A three-state model of the dipole moment μ_z of PbSe, bounded by hand

PbSe has a bond of 2.43 Å, with z pointing from Pb to Se. Take the Coulomb Hamiltonian Ĥ of 8 electrons (48 more are frozen) in 7 orbitals: 11σ² 12σ² 6π⁴ of Hartree–Fock (RHF) in def2-TZVP (whose core potential replaces a further 60 electrons, not counted in the labels), and the span of their 3 most occupied MP2 natural virtuals. A is the dipole moment μ_z, Σqz over all charges q, about the centre of nuclear charge (in D).

Keep only the RHF determinant Φ and the normalized parts 6π² → 7π² of ĤΦ and 6π → 7π of AΦ. In that order, rounding defines a finite model. With rows separated by semicolons, the energy above Φ's, in 0.01 Eh, is
H = [0, 14, 0; 14, 65, 11; 0, 11, 36],
and A = −5.012 + 0.1B, with
B = [0, 0, 83; 0, 97, 100; 83, 100, 49].
Enclose ⟨B⟩ in the lowest eigenvector ψ of H, whose eigenvalue is E₀. Bounds are rounded outwards.

The bounds on s² and 2sΔ, and the second proof's energy U, are rounded up before they are used. Widths and the percentage come from the printed numbers.

Without its first row and column, H has Gershgorin discs that start at 65 − 11 = 54 and 36 − 11 = 25. By interlacing, its second eigenvalue is at least β = 25. The discs of B give −134 ≤ B ≤ 232. A trial vector with mean energy U and variance σ² is within an angle of ψ whose sine s obeys s² ≤ σ²/(σ² + (β − U)²). If B has mean b and variance Δ² in it, splitting ψ along and across it gives b − 2sΔ − s²(b + 134) ≤ ⟨B⟩ ≤ b + 2sΔ + s²(232 − b).

Φ itself has U = b = 0, σ² = 14² = 196 and Δ² = 83² = 6889. So s² ≤ 196/(196 + 25²) ≈ 0.239, 2sΔ ≤ 81.2, and ⟨B⟩ lies in [−114, 137].

First-order perturbation theory gives (1, −14/65, 0/36), and 20 times that rounds to v = (20, −4, 0). Then v·v = 416, Hv = (−56, 20, −44) and Bv = (0, −388, 1260), so U = −1200/416 ≈ −2.88462, σ² = 5472/416 − U² ≈ 4.8328, b = 1552/416 ≈ 3.731 and Δ² = 1738144/416 − b² ≈ 4164. So s² ≤ 4.8328/(4.8328 + 27.885²) ≈ 0.00618, 2sΔ ≤ 10.2, and ⟨B⟩ lies in [−8, 16].

Correcting each entry but the first by its residual over H_ii − U gives (20, −4 − 8.5/67.9, 44/38.9), and 5 times that rounds to v = (100, −21, 6). Then v·v = 10477, Hv = (−294, 101, −15) and Bv = (498, −1437, 6494), so U = −31611/10477 ≈ −3.017180, σ² = 96862/10477 − U² ≈ 0.14183, b = 118941/10477 ≈ 11.353 and Δ² = 44485009/10477 − b² ≈ 4117. So s² ≤ 0.14183/(0.14183 + 28.017²) ≈ 0.000181, 2sΔ ≤ 1.73, and ⟨B⟩ lies in [9.5, 13.2].

Correcting each entry but the first by its residual over H_ii − U gives (100, −21 − 37.6/68, 6 − 3.1/39), and 5 times that rounds to v = (500, −108, 30). Then v·v = 262564, Hv = (−1512, 310, −108) and Bv = (2490, −7476, 32170), so U = −792720/262564 ≈ −3.01914962, σ² = 2393908/262564 − U² ≈ 0.0021622, b = 3017508/262564 ≈ 11.492 and Δ² = 1096999576/262564 − b² ≈ 4046. So s² ≤ 0.0021622/(0.0021622 + 28.019²) ≈ 2.76×10⁻⁶, 2sΔ ≤ 0.212, and ⟨B⟩ lies in [11.28, 11.71].

A second proof needs no gap. If H + λB − L is positive, its mean in ψ gives λ⟨B⟩ ≥ L − E₀ ≥ L − U, with U = −3.01914 from the last v. Each L is just under the lowest eigenvalue of H + λB, found numerically, at the best of 12 round λ of each sign. For λ = 0.001 and L = −3.00773 that matrix is [3.00773, 14, 0.083; 14, 68.10473, 11.1; 0.083, 11.1, 39.05673]. Eliminating from the last row up, exactly but shown rounded, leaves [3.007554, 13.976411; 13.976411, 64.950088], and finally 3.007554 − 13.976411²/64.950088 ≈ 1×10⁻⁵. All pivots are positive, so ⟨B⟩ ≥ (−3.00773 + 3.01914)/0.001 = 11.41.

For λ = −0.001 and L = −3.03089 that matrix is [3.03089, 14, −0.083; 14, 67.93389, 10.9; −0.083, 10.9, 38.98189]. Eliminating from the last row up, exactly but shown rounded, leaves [3.030713, 14.023208; 14.023208, 64.886064], and finally 3.030713 − 14.023208²/64.886064 ≈ 1×10⁻⁵. All pivots are positive, so ⟨B⟩ ≤ (−3.03089 + 3.01914)/(−0.001) = 11.75.

The second proof's interval is 1.3 times narrower than the first proof's best. Together they put ⟨B⟩ in [11.41, 11.71], and this model's ⟨A⟩ in [−3.871, −3.841] D. Diagonalization (uncertified) gives E₀ = −3.01919, a second eigenvalue of 32.8 against β = 25, and ⟨B⟩ = 11.581, of whose size the width is 2.6%. With all ¹A₁ states of these orbitals, ⟨A⟩ would be −4.23; the bounds cover neither the truncation nor the rounding.